Raising a lower bound with many small moment matrices: 6 electrons in 6 orbitals of triplet formamidine

Triplet formamidine (CH₄N₂, SMILES NC=N, with its heavy atoms numbered from the left). Bond lengths in Å: C–N3 1.36; N3–H7 1.02. We keep 6 electrons in 6 localized ROHF/cc-pVDZ orbitals of the triplet, and freeze the other 18. Filled in the mean field: 1 = σ(C–N3), 2 = σ(N3–H7). Half filled: 3 = p(N3), 4 = sp(C). Empty: 5 = σ*(N3–H7), 6 = σ*(C–N3).

Let a_p and b_p remove an up and a down electron from orbital p, and E_pq = a_p†a_q + b_p†b_q. Then H = Σ h_pq E_pq + ½ Σ (pq|rs) (E_pq E_rs − δ_qr E_ps) is defined by these rounded integrals, with h_pq = h_qp and (pq|rs) = (qp|rs) = (rs|pq). Any others are set to zero. That can drop small repulsion integrals, apart from their mean field, which we add to h. With that and the rounding, this H is only a model of the active space. Energies are in millihartree.
h11 = −3679, h22 = −3353, h33 = −2948, h44 = −2133, h55 = −2275, h66 = −2346, h12 = −224, h13 = 1, h14 = 88, h15 = −45, h16 = 289, h23 = 6, h24 = 58, h25 = −447, h26 = 55, h34 = 13, h36 = 1, h45 = 5, h46 = −172, h56 = 41
(11|11) = 804, (11|22) = 491, (11|33) = 564, (11|44) = 457, (11|55) = 460, (11|66) = 699, (22|22) = 754, (22|33) = 551, (22|44) = 309, (22|55) = 670, (22|66) = 457, (33|33) = 643, (33|44) = 329, (33|55) = 513, (33|66) = 523, (44|44) = 525, (44|55) = 290, (44|66) = 473, (55|55) = 657, (55|66) = 433, (66|66) = 676
(12|12) = 26, (13|13) = 47, (14|14) = 28, (15|15) = 20, (16|16) = 159, (23|23) = 45, (24|24) = 15, (25|25) = 165, (26|26) = 21, (35|35) = 26, (36|36) = 27, (45|45) = 10, (46|46) = 34, (56|56) = 20
(11|12) = 16, (11|14) = −35, (11|16) = −43, (11|25) = 123, (11|26) = −29, (11|45) = −19, (11|46) = 35, (22|12) = 31, (22|14) = −26, (22|15) = 31, (22|16) = −108, (22|24) = −59, (22|25) = 56, (22|45) = 21, (22|46) = 46, (33|12) = 16, (33|14) = −35, (33|15) = 5, (33|16) = −126, (33|23) = −7, (33|24) = −19, (33|25) = 139, (33|46) = 38, (33|56) = 16, (44|12) = 7, (44|14) = 26, (44|15) = −6, (44|16) = 72, (44|24) = 25, (44|25) = 35, (44|26) = −19, (44|34) = 6, (44|45) = −25, (55|12) = 17, (55|14) = −24, (55|15) = 23, (55|16) = −108, (55|24) = −52, (55|25) = 22, (55|26) = 9, (55|45) = 26, (55|46) = 40, (55|56) = 7, (66|14) = −28, (66|15) = −7, (66|16) = −13, (66|24) = 10, (66|25) = 118, (66|26) = −22, (66|45) = −20, (66|46) = 14, (66|56) = 12
(12|14) = 6, (12|15) = 19, (12|16) = −11, (12|24) = −8, (12|25) = 10, (12|26) = −15, (12|45) = −5, (12|46) = 13, (12|56) = −16, (13|23) = 22, (13|35) = 13, (13|36) = −30, (14|16) = 27, (14|25) = −19, (14|46) = 13, (15|16) = −5, (15|24) = −9, (15|26) = −13, (15|46) = 6, (15|56) = −17, (16|24) = 23, (16|25) = −55, (16|26) = −12, (16|46) = −27, (16|56) = −10, (23|35) = 28, (23|36) = −12, (24|25) = 9, (24|45) = −5, (24|46) = −7, (24|56) = 5, (25|45) = −25, (25|46) = 14, (25|56) = 12, (26|45) = 6, (26|56) = 16, (35|36) = −9

E₀ is the lowest energy of this finite-basis H for 6 electrons with total spin 1. ⟨H⟩ is linear in the moments γ_pq = ⟨E_pq⟩ and Γ(pq|rs) = ⟨E_pq E_rs⟩ − δ_qr γ_ps, the spin-free one- and two-electron reduced density matrices (RDMs). As H is real, we can take the state to be real, with γ_pq = γ_qp and Γ(pq|rs) = Γ(rs|pq) = Γ(qp|sr). Minimizing ⟨H⟩ over all values of the moments that meet a chosen set of necessary conditions is a semidefinite program, and gives a lower bound (the variational 2-RDM method, or bootstrap).

Our operators are the excitations E_pq, the triplet excitations M_pq = √6 b_p†a_q, the singlet pairs S_pq = b_q a_p + b_p a_q, the triplet pairs T_pq = √6 a_q a_p, the hole pairs S† and T†, and c_p = √2 a_p and c†. The square roots only clear fractions. Averaging a state over all directions of its spin leaves γ and Γ unchanged, so we always do so, for trial states too. Then γ and Γ determine the averages of our operators' products. Normal ordering gives
⟨S_pq†S_rs⟩ = Γ(pr|qs) + Γ(ps|qr)
For holes, add 2δ_pq w_rs + 2δ_rs w_pq − δ_ps w_rq − δ_rq w_ps to each Γ(pq|rs), where w = δ − γ.

The N-representability conditions that we impose are:
- Sum rules, two for the number of electrons and one for the total spin: Σ γ_pp = 6, Σ_r Γ(pq|rr) = 5γ_pq and Σ Γ(pq|qp) = −10.
- Box bounds: 0 ≤ γ_pp ≤ 2, 0 ≤ Γ(pp|qq) ≤ 4, and any other γ is within ±1 and Γ within ±2.
- ⟨A†A⟩ ≥ 0 for each single operator A above.
- The square O†O has ⟨O†O⟩ ≥ 0 for every real combination O of the operators in a chosen basis, so that their moment matrix ⟨A†B⟩ is positive semidefinite. It has a block for each type of operator, and the constant 1 counts as type E. Complete blocks give the P (S, T), Q (S†, T†) and G (E, M) conditions.

This H is small enough to diagonalize, so we do that first. To make a trial state, we take the main kets of the exact lowest state, and optimize and round their amplitudes. This trial state, which we don't normalize, gives an upper bound. In its kets, pq creates the singlet pair a_p†b_q† + a_q†b_p†, pp creates a_p†b_p†, and a lone p creates a_p†.
ψ = 100|11 22 3 4⟩ − 9|11 55 3 4⟩ − 7|22 66 3 4⟩ + 4|11 35 2 4⟩ + 3|22 34 1 6⟩ + 2|11 25 3 4⟩ + 2|11 55 2 3⟩ + 2|22 66 1 3⟩ − |11 36 2 4⟩ + |11 44 3 5⟩ − |11 66 3 4⟩ + |12 44 3 5⟩ − |12 56 3 4⟩ − |12 66 3 4⟩ + |16 25 3 4⟩ − |16 44 2 3⟩ + |22 44 3 6⟩ + |22 46 1 3⟩ + |55 66 3 4⟩
Its energy is U ≈ −11752.854, and its correlation energy, counted from its first ket, is 34. The orbitals hold 1.99, 1.98, 1.00, 1.00, 0.02 and 0.01 electrons. By the gap we mean U minus the lower bound, and by a gain or loss a rise or fall of the lower bound. We also solve with complete blocks beforehand, and use that bound and E₀ to judge our progress and decide when to stop.

We start with these operators in the basis:
Complete blocks: E, M, T, T†
The bound is then −11777.77.

Small matrices are cheaper than large ones, so instead of enlarging that basis we now choose small sets of operators of one type, and require each set's own moment matrix to be positive semidefinite. Sets may overlap. A step can start a new set, extend one, or merge two, and its cost is the number of new entries below the diagonal. At each step we look for moves that would rule out the current minimizer, and shortlist them by cheap estimates that use ψ. We try each candidate by solving again, and keep the one that gains most for its cost. Those that we show or work through are picked afterwards: the best of each sort of move, and a random sample of the others. Choices are made before rounding, and ties or very near ties are broken arbitrarily. Gains, losses and computed bounds follow from the rounded gaps, so a very small gain or loss shows as zero. Moments, matrix entries, weights and other diagnostics are each rounded from unrounded values, so they can disagree in the last digits, or show as zero when small. Numbers are computed in floating point unless they are called proved. Proved bounds are rounded outwards, and the windows between them come from the printed numbers, as do percentages. By the minimizer we mean the optimal moments, taken near their analytic centre if they aren't unique.

Steps 1 to 8, showing only what we keep:
step | gap | choice | cost | gain
1 | 24.92 | start {S11†, S33†} | 1 | 2.10
2 | 22.82 | start {S44, S66} | 1 | 1.71
3 | 21.11 | start {S22†, S33†} | 1 | 1.70
4 | 19.41 | start {S11†, S44†} | 1 | 1.12
5 | 18.29 | start {S12†, S33†} | 1 | 0.60
6 | 17.69 | start {S33, S55} | 1 | 0.74
7 | 16.95 | start {S16†, S25†} | 1 | 0.72
8 | 16.23 | start {S33, S66} | 1 | 0.50

The dual solution is a certificate: it writes ⟨H⟩ as the bound plus nonnegative terms, such as weighted squares. A term's slack is its value in ψ, so the slacks add up to the gap and show where the bound, or ψ, falls short. In a tight certificate, an operator's square can therefore have a large weight only if the operator nearly annihilates ψ. A certificate's split into squares isn't unique, so squares that we quote in different places can come from different splits.

Step 9. The gap is 15.73. We try 21 candidates, and show 8.
Terms with most slack, taking at most one from each block: the square of M16 − 0.91 M15 + 0.82 M26 − 0.28 M11 + … with weight 32 has 1.8; the square of E13 + 0.98 E23 + 0.87 E35 − 0.86 E36 + … with weight 39 has 1.7.
The minimizer has Γ(45|45) = −0.071 (0.00 in ψ; coefficient 10 in ⟨H⟩, counting every term with this moment), Γ(44|44) = 0.01 and Γ(55|55) = 0.03. For O = S44 + 0.9 S55,
⟨O†O⟩ = 2Γ(44|44) + 1.62Γ(55|55) + 3.6Γ(45|45) = 0.02 + 0.05 − 0.26 = −0.19, against 0.030 in ψ.
candidate | a violated O | ⟨O†O⟩ | in ψ | cost | gain
merge {S33, S55} and {S33, S66} | S33 + 0.8 S55 + 0.8 S66 | −0.054 | 0.040 | 1 | 0.26
merge {S11†, S33†} and {S11†, S44†} | S33† + 0.9 S11† + 0.8 S44† | −0.067 | 0.018 | 1 | 0.34
add S44 to {S33, S55} | S44 + 0.9 S55 | −0.19 | 0.030 | 2 | 0.31
add S44† to {S22†, S33†} | S22† + S44† | −0.22 | 0.036 | 2 | 0.62
start {S34, S44} | S34 + 0.9 S44 | −0.072 | 0.0066 | 1 | 0.55
start {S44, S55} | S44 + 0.9 S55 | −0.19 | 0.030 | 1 | 0.17
start {S22†, S44†} | S22† + S44† | −0.22 | 0.036 | 1 | 0.29
start {S33†, S34†} | S34† − 0.9 S33† | −0.075 | 0.0049 | 1 | 0.50
We start {S34, S44}.

Step 10. The gap is 15.18. We try 18 candidates, and show 5.
Slack in each block or other part of the certificate, leaving out any that rounds to zero: single operators 0.1, E 7.6, M 5.9, S 0.4, S† 0.6, T 0.4, T† 0.2.
The off-diagonal moments that lower the minimizer's energy most, relative to ψ, are Γ(25|25) = −0.22 (−0.18 in ψ; coefficient 165 in ⟨H⟩), Γ(16|16) = −0.18 (−0.14 in ψ; coefficient 159 in ⟨H⟩) and Γ(11|25) = −0.013 (0.000 in ψ; coefficient 246 in ⟨H⟩).
candidate | a violated O | ⟨O†O⟩ | in ψ | cost | gain
merge {S22†, S33†} and {S11†, S44†} | S44† + 0.9 S22† + 0.2 S11† | −0.25 | 0.032 | 4 | 0.87
add S44 to {S33, S55} | S44 + 0.9 S55 | −0.24 | 0.030 | 2 | 0.30
add S22† to {S11†, S44†} | S22† + S44† | −0.27 | 0.036 | 2 | 0.58
start {S44, S55} | S44 + 0.9 S55 | −0.24 | 0.030 | 1 | 0.20
start {S22†, S44†} | S22† + S44† | −0.27 | 0.036 | 1 | 0.40
We start {S22†, S44†}.

Step 11. The gap is 14.78. We try 18 candidates, and show 6.
The minimizer has γ33 = 1.009 (1.000 in ψ) and Γ(23|23) = −0.012 (0.000 in ψ; coefficient 45 in ⟨H⟩). For A = S33†, B = S11† and C = S22†,
⟨A†A⟩ = 4 − 4γ33 + 2Γ(33|33) = 0.011
⟨A†B⟩ = 2Γ(13|13) = −0.021, ⟨B†B⟩ = 4 − 4γ11 + 2Γ(11|11) = 0.039
⟨A†C⟩ = 2Γ(23|23) = −0.024, ⟨B†C⟩ = 2Γ(12|12) = 0.000, ⟨C†C⟩ = 4 − 4γ22 + 2Γ(22|22) = 0.052
So O = A + 0.4B + 0.4C has ⟨O†O⟩ = −0.010, against 0.0093 in ψ.
candidate | a violated O | ⟨O†O⟩ | in ψ | cost | gain
merge {S11†, S33†} and {S22†, S33†} | S33† + 0.4 S11† + 0.4 S22† | −0.010 | 0.0093 | 1 | 0.21
add S44 to {S33, S55} | S44 + 0.9 S55 | −0.24 | 0.030 | 2 | 0.31
add S66† to {S11†, S33†} | S11† + 0.9 S33† + 0.1 S66† | −0.029 | 0.0040 | 2 | 0.28
add S55† to {S22†, S33†} | S22† + 0.9 S33† + 0.1 S55† | −0.038 | 0.0013 | 2 | 0.36
add S55† to {S22†, S44†} | S22† + 0.8 S44† + 0.1 S55† | −0.071 | 0.0033 | 2 | 0.30
start {S44, S55} | S44 + 0.9 S55 | −0.24 | 0.030 | 1 | 0.21
We merge {S11†, S33†} and {S22†, S33†}.

Step 12. The gap is 14.57. We try 18 candidates, and show 7.
The minimizer has Γ(45|45) = −0.084 (0.00 in ψ; coefficient 10 in ⟨H⟩), Γ(44|44) = 0.01 and Γ(55|55) = 0.03. For O = S44 + 0.9 S55,
⟨O†O⟩ = 2Γ(44|44) + 1.62Γ(55|55) + 3.6Γ(45|45) = 0.02 + 0.05 − 0.30 = −0.23, against 0.030 in ψ.
candidate | a violated O | ⟨O†O⟩ | in ψ | cost | gain
merge {S44, S66} and {S33, S55} | S44 + 0.9 S55 + 0.3 S33 | −0.28 | 0.030 | 4 | 0.62
merge {S33, S55} and {S33, S66} | S33 + 0.7 S55 + 0.7 S66 | −0.039 | 0.031 | 1 | 0.22
add S55 to {S44, S66} | S44 + 0.9 S55 | −0.23 | 0.030 | 2 | 0.31
add S22 to {S33, S55} | S55 + 0.7 S33 + 0.1 S22 | −0.042 | 0.0021 | 2 | 0.27
add S55† to {S11†, S22†, S33†} | S22† + 0.8 S33† + 0.7 S11† + 0.2 S55† | −0.063 | 0.062 | 3 | 0.63
start {S22, S44, S55} | S44 + S55 + 0.1 S22 | −0.33 | 0.004 | 3 | 0.30
start {S44, S55} | S44 + 0.9 S55 | −0.23 | 0.030 | 1 | 0.23
We start {S44, S55}.

Step 13. The gap is 14.34. We try 20 candidates, and show 6.
The minimizer has Γ(24|24) = −0.026 (0.000 in ψ; coefficient 15 in ⟨H⟩) and Γ(14|14) = −0.023 (0.000 in ψ; coefficient 28 in ⟨H⟩). For A = S44†, B = S11† and C = S22†,
⟨A†A⟩ = 4 − 4γ44 + 2Γ(44|44) = 0.053
⟨A†B⟩ = 2Γ(14|14) = −0.046, ⟨B†B⟩ = 4 − 4γ11 + 2Γ(11|11) = 0.039
⟨A†C⟩ = 2Γ(24|24) = −0.052, ⟨B†C⟩ = 2Γ(12|12) = 0.002, ⟨C†C⟩ = 4 − 4γ22 + 2Γ(22|22) = 0.05
So O = A + 0.8B + 0.7C has ⟨O†O⟩ = −0.042, against 0.035 in ψ.
candidate | a violated O | ⟨O†O⟩ | in ψ | cost | gain
merge {S33, S55} and {S33, S66} | S33 + 0.8 S66 + 0.7 S55 | −0.044 | 0.035 | 1 | 0.23
merge {S11†, S44†} and {S22†, S44†} | S44† + 0.8 S11† + 0.7 S22† | −0.042 | 0.035 | 1 | 0.19
add S11 to {S44, S66} | S66 + 0.9 S44 + 0.1 S11 | −0.031 | 0.0083 | 2 | 0.22
add S66† to {S11†, S44†} | S11† + 0.6 S44† + 0.1 S66† | −0.031 | 0.0052 | 2 | 0.27
add S55† to {S11†, S22†, S33†} | S22† + 0.8 S11† + 0.8 S33† + 0.2 S55† | −0.070 | 0.066 | 3 | 0.63
start {S13†, S36†} | S13† − 0.07 S36† | −0.0046 | 0.0071 | 1 | 0.06
We merge {S33, S55} and {S33, S66}.

Step 14. The gap is 14.11. We try 21 candidates, and show 6.
The minimizer has Γ(23|32) = −1.003 (−0.987 in ψ; coefficient 45 in ⟨H⟩) and γ33 = 1.009 (1.000 in ψ). For A = S23† and B = S35†,
⟨A†A⟩ = 2 − γ22 − γ33 + Γ(22|33) + Γ(23|32) = 0
⟨A†B⟩ = −γ25 + Γ(23|35) + Γ(25|33) = −0.070, ⟨B†B⟩ = 2 − γ33 − γ55 + Γ(33|55) + Γ(35|53) = 0.98
So O = A + 0.1B has ⟨O†O⟩ = −0.0042, against 0.010 in ψ.
candidate | a violated O | ⟨O†O⟩ | in ψ | cost | gain
merge {S44, S66} and {S33, S55, S66} | S44 + 0.8 S33 + 0.7 S55 + 0.7 S66 | −0.079 | 0.033 | 2 | 0.16
merge {S11†, S44†} and {S22†, S44†} | S44† + 0.7 S11† + 0.7 S22† | −0.037 | 0.032 | 1 | 0.18
add S22 to {S44, S66} | S44 + 0.9 S66 + 0.1 S22 | −0.017 | 0.053 | 2 | 0.13
add S22 to {S33, S55, S66} | S55 + 0.8 S66 + 0.7 S33 + 0.2 S22 | −0.085 | 0.057 | 3 | 0.66
start {S25, S44} | S25 + 0.6 S44 | −0.010 | 0.0036 | 1 | 0.07
start {S23†, S35†} | S23† + 0.1 S35† | −0.0042 | 0.010 | 1 | 0.05
We add S22 to {S33, S55, S66}.

Step 15. The gap is 13.45. We try 19 candidates, and show 7.
candidate | a violated O | ⟨O†O⟩ | in ψ | cost | gain
merge {S44, S55} and {S22, S33, S55, S66} | S44 + 0.9 S66 + 0.8 S33 + 0.1 S22 | −0.055 | 0.053 | 3 | 0.30
merge {S11†, S44†} and {S22†, S44†} | S44† + 0.7 S11† + 0.7 S22† | −0.038 | 0.032 | 1 | 0.19
add S11 to {S22, S33, S55, S66} | S55 + 0.9 S66 + 0.2 S22 + 0.14 S11 | −0.066 | 0.067 | 4 | 1.27
add S56 to {S22, S33, S55, S66} | S56 − 0.9 S33 | −0.077 | 0.0020 | 4 | 0.15
add S22† to {S11†, S44†} | S44† + 0.7 S11† + 0.7 S22† | −0.038 | 0.032 | 2 | 0.19
add S66† to {S11†, S22†, S33†} | S11† + 0.9 S33† + 0.6 S22† + 0.1 S66† | −0.038 | 0.014 | 3 | 0.34
start {S33, S56} | S56 − 0.9 S33 | −0.077 | 0.0020 | 1 | 0.11
We add S11 to {S22, S33, S55, S66}.

Step 16. The gap is 12.18. We try 19 candidates, and show 9.
candidate | a violated O | ⟨O†O⟩ | in ψ | cost | gain
merge {S44, S55} and {S11, S22, S33, S55, S66} | S44 + S66 + 0.4 S33 + 0.1 S11 + 0.04 S22 | −0.046 | 0.012 | 4 | 0.35
merge {S11†, S44†} and {S22†, S44†} | S44† + 0.8 S11† + 0.7 S22† | −0.048 | 0.035 | 1 | 0.23
add S25 to {S34, S44} | S25 + 0.7 S44 | −0.011 | 0.0040 | 2 | 0.11
add S44 to {S11, S22, S33, S55, S66} | S44 + S55 + 0.1 S22 | −0.037 | 0.0044 | 5 | 0.35
add S22† to {S11†, S44†} | S44† + 0.8 S11† + 0.7 S22† | −0.048 | 0.035 | 2 | 0.23
add S55† to {S22†, S44†} | S22† + 0.7 S44† + 0.1 S55† | −0.037 | 0.0029 | 2 | 0.16
add S55† to {S11†, S22†, S33†} | S22† + 0.6 S11† + 0.1 S55† | −0.011 | 0.012 | 3 | 0.26
add S66† to {S11†, S22†, S33†} | S11† + 0.8 S33† + 0.6 S22† + 0.1 S66† | −0.022 | 0.014 | 3 | 0.17
start {S33, S56} | S56 − 0.8 S33 | −0.063 | 0.0020 | 1 | 0.10
We merge {S11†, S44†} and {S22†, S44†}.

Step 17. The gap is 11.95. We try 21 candidates, and show 6.
The minimizer has Γ(34|34) = −0.010 (0.000 in ψ; coefficient 0 in ⟨H⟩) and Γ(14|14) = −0.013 (0.000 in ψ; coefficient 28 in ⟨H⟩). For A = S33†, B = S44† and C = S11†,
⟨A†A⟩ = 4 − 4γ33 + 2Γ(33|33) = 0.006
⟨A†B⟩ = 2Γ(34|34) = −0.020, ⟨B†B⟩ = 4 − 4γ44 + 2Γ(44|44) = 0.032
⟨A†C⟩ = 2Γ(13|13) = −0.008, ⟨B†C⟩ = 2Γ(14|14) = −0.026, ⟨C†C⟩ = 4 − 4γ11 + 2Γ(11|11) = 0.035
So O = A + 0.8B + 0.6C has ⟨O†O⟩ = −0.027, against 0.0092 in ψ.
candidate | a violated O | ⟨O†O⟩ | in ψ | cost | gain
merge {S11†, S22†, S33†} and {S11†, S22†, S44†} | S33† + 0.8 S44† + 0.6 S11† | −0.027 | 0.0092 | 1 | 0.10
add S44 to {S11, S22, S33, S55, S66} | S44 + S55 + 0.1 S22 | −0.031 | 0.0044 | 5 | 0.31
add S56 to {S11, S22, S33, S55, S66} | S56 − 0.8 S33 | −0.063 | 0.0020 | 5 | 0.11
add S66† to {S11†, S22†, S44†} | S11† + 0.7 S44† + 0.5 S22† + 0.1 S66† | −0.036 | 0.013 | 3 | 0.28
start {S25, S44} | S25 + 0.7 S44 | −0.013 | 0.0040 | 1 | 0.06
start {S33, S56} | S56 − 0.8 S33 | −0.063 | 0.0020 | 1 | 0.09
We merge {S11†, S22†, S33†} and {S11†, S22†, S44†}.

Step 18. The gap is 11.85. We try 23 candidates, and show 8.
The minimizer has Γ(24|54) = −0.0079 (0.000 in ψ; coefficient −10 in ⟨H⟩), Γ(22|55) = 0.002, Γ(25|52) = 0.000 and Γ(44|44) = 0.004. For O = S25 + 0.8 S44,
⟨O†O⟩ = [Γ(22|55) + Γ(25|52)] + 1.28Γ(44|44) + 3.2Γ(24|54) = 0.0020 + 0.0051 − 0.0253 = −0.0182, against 0.0044 in ψ.
candidate | a violated O | ⟨O†O⟩ | in ψ | cost | gain
merge {S44, S66} and {S11, S22, S33, S55, S66} | S44 + S55 − 0.2 S33 + 0.1 S22 + 0.04 S11 | −0.034 | 0.011 | 4 | 0.25
add S22 to {S44, S55} | S44 + S55 + 0.1 S22 | −0.026 | 0.0044 | 2 | 0.04
add S25 to {S44, S55} | S25 + 0.8 S44 | −0.018 | 0.0044 | 2 | 0.11
add S45 to {S44, S55} | S45 − 0.9 S44 | −0.012 | 0.0091 | 2 | 0.08
add S44 to {S11, S22, S33, S55, S66} | S44 + S55 + 0.1 S22 | −0.026 | 0.0044 | 5 | 0.25
add S66† to {S11†, S22†, S33†, S44†} | S11† + 0.7 S44† + 0.5 S22† + 0.1 S66† | −0.036 | 0.013 | 4 | 0.41
start {S33, S56} | S56 − 0.8 S33 | −0.061 | 0.0020 | 1 | 0.10
start {S33†, S34†} | S33† − 0.9 S34† | −0.016 | 0.0040 | 1 | 0.04
We add S66† to {S11†, S22†, S33†, S44†}.

Step 19. The gap is 11.44. We try 20 candidates, and show 5.
Terms with most slack: the square of E23 + 0.99 E13 − 0.8 E36 + 0.8 E35 + … with weight 38 has 1.5; the square of M16 − 0.43 M25 − 0.34 M66 − 0.32 M11 + … with weight 113 has 1.2.
The minimizer has γ33 = 1.006 (1.000 in ψ) and Γ(23|23) = −0.005 (0.000 in ψ; coefficient 45 in ⟨H⟩). For A = S33†, B = S22† and C = S55†,
⟨A†A⟩ = 4 − 4γ33 + 2Γ(33|33) = 0.003
⟨A†B⟩ = 2Γ(23|23) = −0.0105, ⟨B†B⟩ = 4 − 4γ22 + 2Γ(22|22) = 0.049
⟨A†C⟩ = 2Γ(35|35) = −0.003, ⟨B†C⟩ = 2Γ(25|25) = −0.401, ⟨C†C⟩ = 4 − 4γ55 + 2Γ(55|55) = 3.95
So O = A + 0.8B + 0.1C has ⟨O†O⟩ = −0.0077, against 0.0037 in ψ.
candidate | a violated O | ⟨O†O⟩ | in ψ | cost | gain
merge {S44, S66} and {S11, S22, S33, S55, S66} | S44 + S55 + 0.1 S22 + 0.03 S11 − 0.03 S33 | −0.029 | 0.0080 | 4 | 0.19
add S55† to {S11†, S22†, S33†, S44†, S66†} | S11† + S22† + 0.1 S55† + 0.1 S66† | −0.041 | 0.0030 | 5 | 0.67
start {S33, S56} | S56 − 0.8 S33 | −0.066 | 0.0020 | 1 | 0.10
start {S12†, S44†} | S12† − 0.6 S44† | −0.012 | 0.0040 | 1 | 0.00
start {S13†, S36†} | S13† − 0.1 S36† | −0.0025 | 0.010 | 1 | 0.03
We add S55† to {S11†, S22†, S33†, S44†, S66†}.

Step 20. The gap is 10.77. We try 21 candidates, and show 7.
Slack by part: E 6.0, M 3.5, S 0.3, S† 0.4, T 0.4, T† 0.2.
Off the diagonal, the energy is lowered most by Γ(25|25) = −0.196 (−0.178 in ψ; coefficient 165 in ⟨H⟩), Γ(13|36) = 0.08 (0.03 in ψ; coefficient −60 in ⟨H⟩), Γ(16|25) = 0.083 (0.059 in ψ; coefficient −110 in ⟨H⟩) and Γ(11|25) = −0.010 (0.000 in ψ; coefficient 246 in ⟨H⟩).
The minimizer has Γ(46|46) = −0.0081 (0.000 in ψ; coefficient 34 in ⟨H⟩), Γ(44|46) = 0.0026 (0.0009 in ψ; coefficient 0 in ⟨H⟩), Γ(46|64) = −0.013 (−0.007 in ψ; coefficient 34 in ⟨H⟩), Γ(44|44) = 0.0037, Γ(44|66) = 0.014, Γ(46|66) = 0.0014 and Γ(66|66) = 0.017. For O = S44 − S46 + 0.5 S66,
⟨O†O⟩ = 2Γ(44|44) + [Γ(44|66) + Γ(46|64)] + 0.5Γ(66|66) − 4Γ(44|46) + 2Γ(46|46) − 2Γ(46|66) = 0.0074 + 0.0010 + 0.0085 − 0.0104 − 0.0162 − 0.0028 = −0.0125, against 0.010 in ψ.
candidate | a violated O | ⟨O†O⟩ | in ψ | cost | gain
merge {S44, S66} and {S11, S22, S33, S55, S66} | S44 + 0.8 S55 + 0.8 S66 + 0.2 S33 + 0.1 S11 + 0.1 S22 | −0.047 | 0.014 | 4 | 0.17
add S25 to {S44, S66} | S25 + 0.8 S44 | −0.020 | 0.0044 | 2 | 0.18
add S45 to {S44, S66} | S45 − 0.8 S44 | −0.010 | 0.0089 | 2 | 0.08
add S46 to {S44, S66} | S44 − S46 + 0.5 S66 | −0.013 | 0.010 | 2 | 0.07
start {S25, S44} | S25 + 0.8 S44 | −0.020 | 0.0044 | 1 | 0.11
start {S33, S56} | S56 − 0.8 S33 | −0.065 | 0.0020 | 1 | 0.11
start {S13†, S36†} | S13† − 0.1 S36† | −0.0027 | 0.010 | 1 | 0.03
We start {S25, S44}.

Step 21. The gap is 10.66. We try 21 candidates, and show 7.
The minimizer has Γ(14|24) = 0.016 (0.000 in ψ; coefficient 0 in ⟨H⟩). For A = S12† and B = S44†,
⟨A†A⟩ = 2 − γ11 − γ22 + Γ(11|22) + Γ(12|21) = 0.005
⟨A†B⟩ = 2Γ(14|24) = 0.032, ⟨B†B⟩ = 4 − 4γ44 + 2Γ(44|44) = 0.031
So O = A − 0.7B has ⟨O†O⟩ = −0.025, against 0.0044 in ψ.
candidate | a violated O | ⟨O†O⟩ | in ψ | cost | gain
merge {S44, S66} and {S11, S22, S33, S55, S66} | S44 + 0.8 S55 + 0.8 S66 + 0.2 S33 + 0.1 S11 + 0.1 S22 | −0.049 | 0.014 | 4 | 0.18
merge {S44, S66} and {S25, S44} | S44 + 0.9 S25 + 0.5 S66 | −0.0087 | 0.010 | 1 | 0.07
add S11 to {S44, S66} | S44 + 0.9 S66 + 0.1 S11 | −0.013 | 0.010 | 2 | 0.11
add S56 to {S11, S22, S33, S55, S66} | S56 − 0.8 S33 | −0.062 | 0.0020 | 5 | 0.10
add S46 to {S25, S44} | S46 − 0.8 S25 − 0.7 S44 | −0.016 | 0.0068 | 2 | 0.08
add S44† to {S12†, S33†} | S12† − 0.7 S44† | −0.025 | 0.0044 | 2 | 0.01
start {S33†, S34†} | S33† − 0.8 S34† | −0.016 | 0.0031 | 1 | 0.11
We start {S33†, S34†}.

Step 22. The gap is 10.55. We try 22 candidates, and show 6.
candidate | a violated O | ⟨O†O⟩ | in ψ | cost | gain
merge {S44, S66} and {S25, S44} | S44 + 0.9 S25 + 0.5 S66 | −0.0083 | 0.010 | 1 | 0.05
merge {S44, S55} and {S11, S22, S33, S55, S66} | S44 + 0.8 S55 + 0.8 S66 + 0.1 S11 + 0.1 S22 − 0.004 S33 | −0.045 | 0.014 | 4 | 0.15
add S11 to {S44, S66} | S44 + 0.9 S66 + 0.1 S11 | −0.012 | 0.010 | 2 | 0.09
add S22 to {S44, S55} | S44 + 0.9 S55 + 0.1 S22 | −0.015 | 0.0051 | 2 | 0.02
start {S33, S56} | S56 − 0.9 S33 | −0.070 | 0.0020 | 1 | 0.08
start {S12†, S44†} | S12† − 0.7 S44† | −0.024 | 0.0044 | 1 | 0.00
We start {S33, S56}.

We stop here, because the gap meets our target of 10.50. We did try 23 more candidates, which would have gained up to 0.15, but we leave them out. We end with 10 sets and 33 entries, for which the bound is −11763.32 and the gap is 10.47:
set | loss if removed
S44, S66 | 1.88
S34, S44 | 0.00
S44, S55 | 0.23
S11, S22, S33, S55, S66 | 1.75
S25, S44 | 0.10
S33, S56 | 0.08
S12†, S33† | 1.35
S16†, S25† | 0.52
S11†, S22†, S33†, S44†, S55†, S66† | 7.91
S33†, S34† | 0.09
Merging all the sets of each type would take 81 entries and leave a gap of 10.16.

Completing every block, which gives all of P, Q and G, would leave a gap of 9.09. Adding the T1 and T2 conditions as well, ⟨O†O + OO†⟩ ≥ 0 for every cubic O, would leave 1.913.

The sum-of-squares certificate for the conditions that we chose, rounded to rational numbers and verified in exact arithmetic, proves E₀ ≥ −11763.33. These are some of its main squares:
weight | operator | slack
423 | E16 + 0.39 E44 − 0.19 E25 − 0.35 + … | 0.9
278 | E25 − 0.16 E44 − 0.13 E45 + 0.54 + … | 0.5
191 | E66 + 0.97 E11 + 0.38 E44 − 1.9 + … | 0.4
146 | M16 − 0.25 M11 − 0.24 M66 − 0.18 M25 + … | 1.1
140 | E22 + 0.98 E55 − 0.3 E24 − 1.89 + … | 0.3
139 | M25 + 0.19 M55 + 0.12 M22 − 0.11 M66 + … | 0.6
Since E16 puts an electron into the nearly full σ(C–N3), it nearly annihilates ψ, and its square averages to only 0.013 there.
Since E25 takes an electron from the nearly empty σ*(N3–H7), it nearly annihilates ψ, and its square averages to only 0.018 there.
The sum E11 + E66 counts the electrons in σ(C–N3) and σ*(C–N3) together, and that number fluctuates much less than its parts: its variance is 0.0015 in ψ, against 0.025 for E66 alone.

With the trial state, we have proved −11763.33 ≤ E₀ ≤ −11752.85, a window of 10.48, or 31% of ψ's correlation energy. Our earlier diagonalization gave E₀ ≈ −11754.11, so the lower bound is off by 9.22 and the upper by 1.26.